Exactly solvable pieces for the SU(3) Heisenberg model on a seven-coordinated tetragonal net, J = (2/3, 1, 1/2)

SU(3) spins, each with three colours, sit on an infinite seven-coordinated tetragonal net. Its 3D cell has four sites (A1 to A4), and A2(0,1,0) is A2 shifted by (0,1,0) cells. Each cell's 14 bonds form three symmetry classes:
class 1, J₁ = 2/3: A1–A2(0,1,0), A1–A2(1,1,0), A3–A4(0,0,−1), A3–A4(1,0,−1) (making chains)
class 2, J₂ = 1: A1–A3, A1–A3(−1,0,0), A1–A4, A1–A4(−1,0,0), A2–A3, A2–A3(−1,0,0), A2–A4, A2–A4(−1,0,0) (making one-dimensional strands)
class 3, J₃ = 1/2: A1–A2, A3–A4 (making dimers)
H = Σ J Pᵢⱼ counts each bond once, and Pᵢⱼ swaps two sites' colours. Bound the ground-state energy per site, e.

Decimal bounds are rounded outwards (lower ones down, upper ones up). Gaps and percentages come from the printed numbers.

Let pₖ be the mean of ⟨P⟩ over class k. The classes have 1, 2 and 1/2 bonds per site, so e = (2/3)p₁ + 2p₂ + (1/4)p₃. An operator inequality on a small piece, averaged over its symmetry copies, constrains p₁, p₂ and p₃ in any state. Minimizing e under such constraints gives a lower bound. A piece's sites are numbered as listed. The sum C of all swaps within a set equals Σ (column − row) over the boxes of its Young diagram, which has at most three rows, and subsets' diagrams combine by the Littlewood–Richardson rule. Diagrams are given by row lengths, in the order of the C terms.

Single bonds allow −1 ≤ p₁, p₂, p₃ ≤ 1, so e ≥ −35/12, with the optimum p = (−1, −1, −1).

Stars.
(a) On the five-arm star {A1, A2, A3, A4, A3(−1,0,0), A4(−1,0,0)}, P₁₂+P₁₃+P₁₄+P₁₅+P₁₆ = C(1…6) − C(2…6) has minimum −2, at [3,2,1] [3,2] (C = 0, 2) and [4,1,1] [4,1] (C = 3, 5), and next −1, for example at [2³] [2,2,1] (C = −3, −2). Its bonds 1–3, 1–4, 1–5, 1–6 (class 2) and 1–2 (class 3) give 4p₂ + p₃ ≥ −2, which the last optimum's −5 violates.
(b) On the six-arm star {A1, A3, A4, A2(0,1,0), A3(−1,0,0), A4(−1,0,0), A2(1,1,0)}, P₁₂+P₁₃+P₁₄+P₁₅+P₁₆+P₁₇ = C(1…7) − C(2…7) has minimum −2, at [3,3,1] [3,3] (C = 1, 3), [4,2,1] [4,2] (C = 3, 5) and [5,1,1] [5,1] (C = 7, 9), and next −1. Its bonds 1–4, 1–7 (class 1) and 1–2, 1–3, 1–5, 1–6 (class 2) give 2p₁ + 4p₂ ≥ −2, which the last optimum's −6 violates.
(c) On the seven-arm star {A1, A2, A3, A4, A2(0,1,0), A3(−1,0,0), A4(−1,0,0), A2(1,1,0)}, P₁₂+P₁₃+P₁₄+P₁₅+P₁₆+P₁₇+P₁₈ = C(1…8) − C(2…8) has minimum −2, at [4,3,1] [4,3] (C = 4, 6), [5,2,1] [5,2] (C = 7, 9) and [6,1,1] [6,1] (C = 12, 14), and next −1. Its bonds 1–5, 1–8 (class 1), 1–3, 1–4, 1–6, 1–7 (class 2) and 1–2 (class 3) give 2p₁ + 4p₂ + p₃ ≥ −2, which the last optimum's −7 violates.
By (a), (b) and (c), e = (1/6)(4p₂ + p₃) + (1/4)(2p₁ + 4p₂) + (1/12)(2p₁ + 4p₂ + p₃) ≥ −1/3 − 1/2 − 1/6 = −1, now at p = (0, −1/2, 0).

Simplices gain nothing, as p = (0, −1/2, 0) still satisfies the one inequality kept for these pieces: 4p₂ + 2p₃ ≥ −2, from equal weights on the tetrahedron {A1, A2, A3, A4}.

Complete multipartite pieces.
(d) On the complete multipartite graph of 1 + 1 + 4 sites {A1, A2, A3, A4, A3(−1,0,0), A4(−1,0,0)}, P₁₂+P₁₃+P₁₄+P₁₅+P₁₆+P₂₃+P₂₄+P₂₅+P₂₆ = C(1…6) − C(3…6) has minimum −3, at [2³] [2,2] (C = −3, 0) and [4,1,1] [4] (C = 3, 6), and next −2, at [3,2,1] [3,1] (C = 0, 2). Its bonds 1–3, 1–4, 1–5, 1–6, 2–3, 2–4, 2–5, 2–6 (class 2) and 1–2 (class 3) give 8p₂ + p₃ ≥ −3, which the last optimum's −4 violates.
By (b), (c) and (d), e = (1/6)(2p₁ + 4p₂) + (1/6)(2p₁ + 4p₂ + p₃) + (1/12)(8p₂ + p₃) ≥ −1/3 − 1/3 − 1/4 = −11/12, now at p = (−1/4, −3/8, 0).

Pieces with weighted inner bonds.
(e) On the 8-site piece {A1, A2(0,1,0), A2(1,1,0), A2, A3, A4, A3(−1,0,0), A4(−1,0,0)}, P₁₂+P₁₃+P₁₄+P₁₅+P₁₆+P₁₇+P₁₈+P₄₅+P₄₆+P₄₇+P₄₈ = C(1…8) − C(2…8) + C(4…8) − C(5…8) has minimum −3, at [3,3,2] [3,3,1] [2,2,1] [2,2] (C = 0, 1, −2, 0), [4,2,2] [4,2,1] [2,2,1] [2,2] (C = 2, 3, −2, 0), [3,3,2] [3,3,1] [3,1,1] [3,1] (C = 0, 1, 0, 2) and others, and next −2. Its two class-1, eight class-2 and one class-3 bonds give 2p₁ + 8p₂ + p₃ ≥ −3, which the last optimum's −7/2 violates.
(f) On the 8-site piece {A1, A2(0,1,0), A2(1,1,0), A2, A3, A4, A3(−1,0,0), A4(−1,0,0)}, 4(P₁₂+P₁₃+P₁₄+P₁₅+P₁₆+P₁₇+P₁₈) + P₄₅+P₄₆+P₄₇+P₄₈+P₅₆+P₇₈ = 4C(1…8) − 4C(2…8) + C(4…8) − C(5…8) + C(7,8) + C(5,6) has minimum −8, at [3,3,2] [3,3,1] [2,2,1] [2,2] [1,1] [1,1] (C = 0, 1, −2, 0, −1, −1), [4,2,2] [4,2,1] [2,2,1] [2,2] [1,1] [1,1] (C = 2, 3, −2, 0, −1, −1), [4,3,1] [4,3] [3,2] [2,2] [1,1] [1,1] (C = 4, 6, 2, 0, −1, −1) and others, and next −7. Its two class-1, eight class-2 and three class-3 bonds, counted with their weights, give 8p₁ + 20p₂ + 6p₃ ≥ −8, which the last optimum's −19/2 violates.
By (b), (e) and (f), e = (7/60)(2p₁ + 4p₂) + (3/20)(2p₁ + 8p₂ + p₃) + (1/60)(8p₁ + 20p₂ + 6p₃) ≥ −7/30 − 9/20 − 2/15 = −49/60, now at p = (−2/5, −3/10, 1/5).

Trial states give upper bounds.
A group of n sites, antisymmetrized in n colours, has P = −1 inside. Between groups of n and m sites with s colours in common, ⟨P⟩ = s/(nm).
Colour {A1, A4(−1,0,0)} with 1,2, {A2, A4} with 2,3, {A3, A2(1,0,0)} with 1,3, {A1(0,0,1), A4(0,0,1)} with 1,2, {A3(0,0,1), A2(1,0,1)} with 2,3 and {A1(0,0,2), A3(0,0,2)} with 1,3, and repeat by (2,0,1), (1,0,−1) and (0,1,0). Then p₁ = (11 × 1/4 + 1/2)/12 = 13/48, p₂ = (6 × (−1) + 18 × 1/4)/24 = −1/16 and p₃ = 1/4, so e ≤ 17/144 < 0.1181.
Colour {A1, A3, A4} with 1,2,3, {A2, A3(−1,0,0), A4(−1,0,0)} with 1,2,3, {A1(0,0,1), A2(0,0,1), A3(−1,0,1)} with 1,2,3 and {A1(0,0,2), A2(0,0,2), A4(0,0,2)} with 1,2,3, and repeat by (2,0,−1), (1,0,1) and (0,1,0). Then p₁ = 1/3, p₂ = (8 × (−1) + 16 × 1/3)/24 = −1/9 and p₃ = (4 × (−1) + 2 × 1/3)/6 = −5/9, so e ≤ −5/36 < −0.1388.
Random colours have e = 35/36, and the second state gains 10/9 on that.

Each row keeps the pieces above it, except in the last column. Gaps run from the exact fractions above to the −5/36 of the second state, relative to that gain.
pieces added | inequalities kept for these pieces (the strongest for each left side) | e ≥ | gap | e ≥ from these and single bonds
single bonds | 6 | −2.9167 | 250% | −2.9167
stars | 16 | −1.0000 | 78% | −1.0000
simplices | 1 | −1.0000 | 78% | −2.4167
complete multipartite pieces | 5 | −0.9167 | 70% | −1.2262
pieces with weighted inner bonds | 51 | −0.8167 | 61% | −0.9167
The last column also rests on:
  2p₂ + 2p₃ ≥ −2, from equal weights on the square {A1, A3, A2, A4} (opposite corners first)
  2p₁ + 2p₂ ≥ −2, from equal weights on the square {A1, A1(1,0,0), A3, A2(1,1,0)} (opposite corners first)
  for simplices, e = (2/3)p₁ + (3/2)p₂ + (1/8)(4p₂ + 2p₃) ≥ −2/3 − 3/2 − 1/4 = −29/12
  for complete multipartite pieces, e = (1/21)(2p₂ + 2p₃) + (1/3)(2p₁ + 2p₂) + (13/84)(8p₂ + p₃) ≥ −2/21 − 2/3 − 13/28 = −103/84
  for pieces with weighted inner bonds, e = (1/6)p₁ + (1/4)(2p₁ + 8p₂ + p₃) ≥ −1/6 − 3/4 = −11/12
Of the inequalities kept in all rows together, 64 aren't printed above, as no bound in the table needs them.

So −0.8167 ≤ e ≤ −0.1388. The second state leaves slack 20/9 in (b), 20/9 in (e) and 46/9 in (f). Multiplied by 7/60, 3/20 and 1/60, that is 38%, 49% and 13% of the gap of 61/90. With e ≤ −5/36, single bonds and the lettered inequalities force p₁ ≤ 0.917; −0.500 ≤ p₂ ≤ 0.389.

With unweighted pieces alone, the bound depends on the number of colours as follows:
colours | inequalities that decide | e ≥
2 | 4p₂ ≥ −1 (four-arm star); 2p₁ + 4p₂ ≥ −1 (six-arm star); 2p₂ + p₃ ≥ 0 (triangle) | −3/8
3 | 2p₁ + 4p₂ ≥ −2 (six-arm star); 2p₁ + 4p₂ + p₃ ≥ −2 (seven-arm star); 8p₂ + p₃ ≥ −3 (complete multipartite graph of 1 + 1 + 4 sites) | −11/12
4 | 2p₁ + 4p₂ ≥ −3 (six-arm star); 2p₁ + 4p₂ + p₃ ≥ −3 (seven-arm star); 8p₂ ≥ −4 (complete bipartite graph of 2 + 4 sites) | −4/3
5 | 2p₁ + 4p₂ ≥ −4 (six-arm star); 2p₁ + 4p₂ + p₃ ≥ −4 (seven-arm star); 8p₂ ≥ −6 (complete bipartite graph of 2 + 4 sites) | −11/6
6 | p₂ ≥ −1 (bond); 2p₁ + 4p₂ ≥ −5 (six-arm star); 2p₁ + 4p₂ + p₃ ≥ −5 (seven-arm star) | −7/3
8 | p₁ ≥ −1 (bond); p₂ ≥ −1 (bond); p₃ ≥ −1 (bond) | −35/12